Closed walks for free fermions on a graph of eight sites and nine bonds

Each site has one fermion mode, and the number of particles is free. Enclose the lowest eigenvalue E₀ of
  (a) H = (−3c₁†c₂ − 3c₂†c₃ − 2c₂†c₄ − 2c₃†c₅ − 2c₄†c₅ − 2c₄†c₆ − 2c₅†c₇ − 3c₆†c₇ − 3c₆†c₈ + h.c.)
  (b) H = (c₁†c₂ + c₂†c₃ − c₂†c₄ − c₃†c₅ − c₄†c₅ − c₄†c₆ − c₅†c₇ + c₆†c₇ + c₆†c₈ + h.c.)
  (c) H = (−c₁†c₂ − c₂†c₃ − c₂†c₄ − c₃†c₅ − c₄†c₅ − c₄†c₆ − c₅†c₇ − c₆†c₇ − c₆†c₈ + h.c.) + c₁†c₁ + c₂†c₂ + c₃†c₃ − c₄†c₄ + c₅†c₅ + c₆†c₆ + c₇†c₇ + c₈†c₈

Bounds, including intermediate ones, are rounded outwards (lower ones down, upper ones up). Percentages come from the rounded numbers as printed.

(a) Let T be the one-particle matrix. Filling its negative levels gives E₀ = (tr T − S)/2, with S = tr |T|. S is bounded through the traces of powers of T, which are sums over closed walks. Here tr T = 0. Applied to each site's unit vector, T, T² and T³ give
  site 1 (and 8, in another order): (0, −3, 0, 0, 0, 0, 0, 0), (9, 0, 9, 6, 0, 0, 0, 0), (0, −66, 0, 0, −30, −12, 0, 0)
  site 2 (and 6): (−3, 0, −3, −2, 0, 0, 0, 0), (0, 22, 0, 0, 10, 4, 0, 0), (−66, 0, −86, −72, 0, 0, −32, −12)
  site 3 (and 7): (0, −3, 0, 0, −2, 0, 0, 0), (9, 0, 13, 10, 0, 0, 4, 0), (0, −86, 0, 0, −54, −32, 0, 0)
  site 4: (0, −2, 0, 0, −2, −2, 0, 0), (6, 0, 10, 12, 0, 0, 10, 6), (0, −72, 0, 0, −64, −72, 0, 0)
  site 5: (0, 0, −2, −2, 0, 0, −2, 0), (0, 10, 0, 0, 12, 10, 0, 0), (−30, 0, −54, −64, 0, 0, −54, −30)
Their squared norms add up to tr T² = 2·9 + 2·22 + 2·13 + 12 + 12 = 112, tr T⁴ = 2·198 + 2·600 + 2·366 + 416 + 344 = 3088 and tr T⁶ = 2·5400 + 2·18104 + 2·11336 + 14464 + 11728 = 95872. By Hölder's inequality, √((tr T²)³/tr T⁴) ≤ S ≤ √(n tr T²) for n sites. That is √(112³/3088) ≤ S ≤ √(8·112), or 21.3298 ≤ S ≤ 29.9333.

By the rows' sums of absolute values, every level has a size x between 0 and 8. Sum over the levels a polynomial that is nonnegative there, and whose only odd power is x:
  (x − 3)²(8 − x)(x + 14) = −x⁴ + 139x² − 726x + 1008, so S ≤ (−3088 + 139·112 + 1008·8)/726 = 3424/121 ≤ 28.2976
  (x² − 7x + 8)²(x² + 14x + 57) = x⁶ − 74x⁴ + 2201x² − 5488x + 3648, so S ≤ (95872 − 74·3088 + 2201·112 + 3648·8)/5488 = 8941/343 ≤ 26.0671
Finally, E₀ = −S/2.

Hence −13.0336 ≤ E₀ ≤ −10.6649, a gap of 22% of the upper bound's depth below the spectrum's mean (at 0). Numerically (uncertified) E₀ ≈ −11.9346, so the upper bound has 54% of the slack.

(b) Here tr T = 0. Applied to each site's unit vector, T, T² and T³ give
  site 1 (and 8): (0, 1, 0, 0, 0, 0, 0, 0), (1, 0, 1, −1, 0, 0, 0, 0), (0, 3, 0, 0, 0, 1, 0, 0)
  site 2 (and 6): (1, 0, 1, −1, 0, 0, 0, 0), (0, 3, 0, 0, 0, 1, 0, 0), (3, 0, 3, −4, 0, 0, 1, 1)
  site 3 (and 7): (0, 1, 0, 0, −1, 0, 0, 0), (1, 0, 2, 0, 0, 0, 1, 0), (0, 3, 0, 0, −3, 1, 0, 0)
  site 4: (0, −1, 0, 0, −1, −1, 0, 0), (−1, 0, 0, 3, 0, 0, 0, −1), (0, −4, 0, 0, −3, −4, 0, 0)
  site 5: (0, 0, −1, −1, 0, 0, −1, 0), (0, 0, 0, 0, 3, 0, 0, 0), (0, 0, −3, −3, 0, 0, −3, 0)
So tr T² = 2 + 2·3 + 2·2 + 3 + 3 = 18, tr T⁴ = 2·3 + 2·10 + 2·6 + 11 + 9 = 58 and tr T⁶ = 2·10 + 2·36 + 2·19 + 41 + 27 = 198. By Hölder's inequality, √(18³/58) ≤ S ≤ √(8·18), or 10.0275 ≤ S ≤ 12.

Now x ≤ 3:
  (2x − 3)²(3 − x)(x + 6) = −4x⁴ + 99x² − 243x + 162, so S ≤ (−4·58 + 99·18 + 162·8)/243 = 2846/243 ≤ 11.7120
  (x² − 3x + 2)²(x² + 6x + 11) = x⁶ − 12x⁴ + 75x² − 108x + 44, so S ≤ (198 − 12·58 + 75·18 + 44·8)/108 = 301/27 ≤ 11.1482
Finally, E₀ = −S/2.

Hence −5.5741 ≤ E₀ ≤ −5.0137, a gap of 11% of the upper bound's depth below the spectrum's mean (at 0). Numerically E₀ ≈ −5.1463, so the lower bound has 76% of the slack.

(c) Here tr T = 6. Applied to each site's unit vector, T, T² and T³ give
  site 1 (and 8): (1, −1, 0, 0, 0, 0, 0, 0), (2, −2, 1, 1, 0, 0, 0, 0), (4, −6, 3, 1, −2, −1, 0, 0)
  site 2 (and 6): (−1, 1, −1, −1, 0, 0, 0, 0), (−2, 4, −2, 0, 2, 1, 0, 0), (−6, 8, −8, −7, 4, 1, −3, −1)
  site 3 (and 7): (0, −1, 1, 0, −1, 0, 0, 0), (1, −2, 3, 2, −2, 0, 1, 0), (3, −8, 7, 2, −8, −3, 3, 0)
  site 4: (0, −1, 0, −1, −1, −1, 0, 0), (1, 0, 2, 4, 0, 0, 2, 1), (1, −7, 2, −4, −8, −7, 2, 1)
  site 5: (0, 0, −1, −1, 1, 0, −1, 0), (0, 2, −2, 0, 4, 2, −2, 0), (−2, 4, −8, −8, 8, 4, −8, −2)
So tr T² = 2·2 + 2·4 + 2·3 + 4 + 4 = 26, tr T⁴ = 2·10 + 2·29 + 2·23 + 26 + 32 = 182 and tr T⁶ = 2·67 + 2·240 + 2·208 + 188 + 296 = 1514. By Hölder's inequality, √(26³/182) ≤ S ≤ √(8·26), or 9.8270 ≤ S ≤ 14.4223.

Now x ≤ 4:
  (2x − 3)²(4 − x)(x + 7) = −4x⁴ + 139x² − 363x + 252, so S ≤ (−4·182 + 139·26 + 252·8)/363 = 1634/121 ≤ 13.5042
  (x² − 4x + 3)²(x² + 8x + 19) = x⁶ − 23x⁴ + 235x² − 384x + 171, so S ≤ (1514 − 23·182 + 235·26 + 171·8)/384 = 801/64 ≤ 12.5157
  x(2x − 5)²(4 − x)(36x² + 324x + 845) = −144x⁶ + 4504x⁴ − 56325x² + 84500x, so S ≥ (144·1514 − 4504·182 + 56325·26)/84500 ≥ 10.2099
Finally, E₀ = (6 − S)/2.

Hence −3.2579 ≤ E₀ ≤ −2.1049, a gap of 23% of the upper bound's depth below the spectrum's mean (at 3). Numerically E₀ ≈ −2.7221, so the upper bound has 54% of the slack.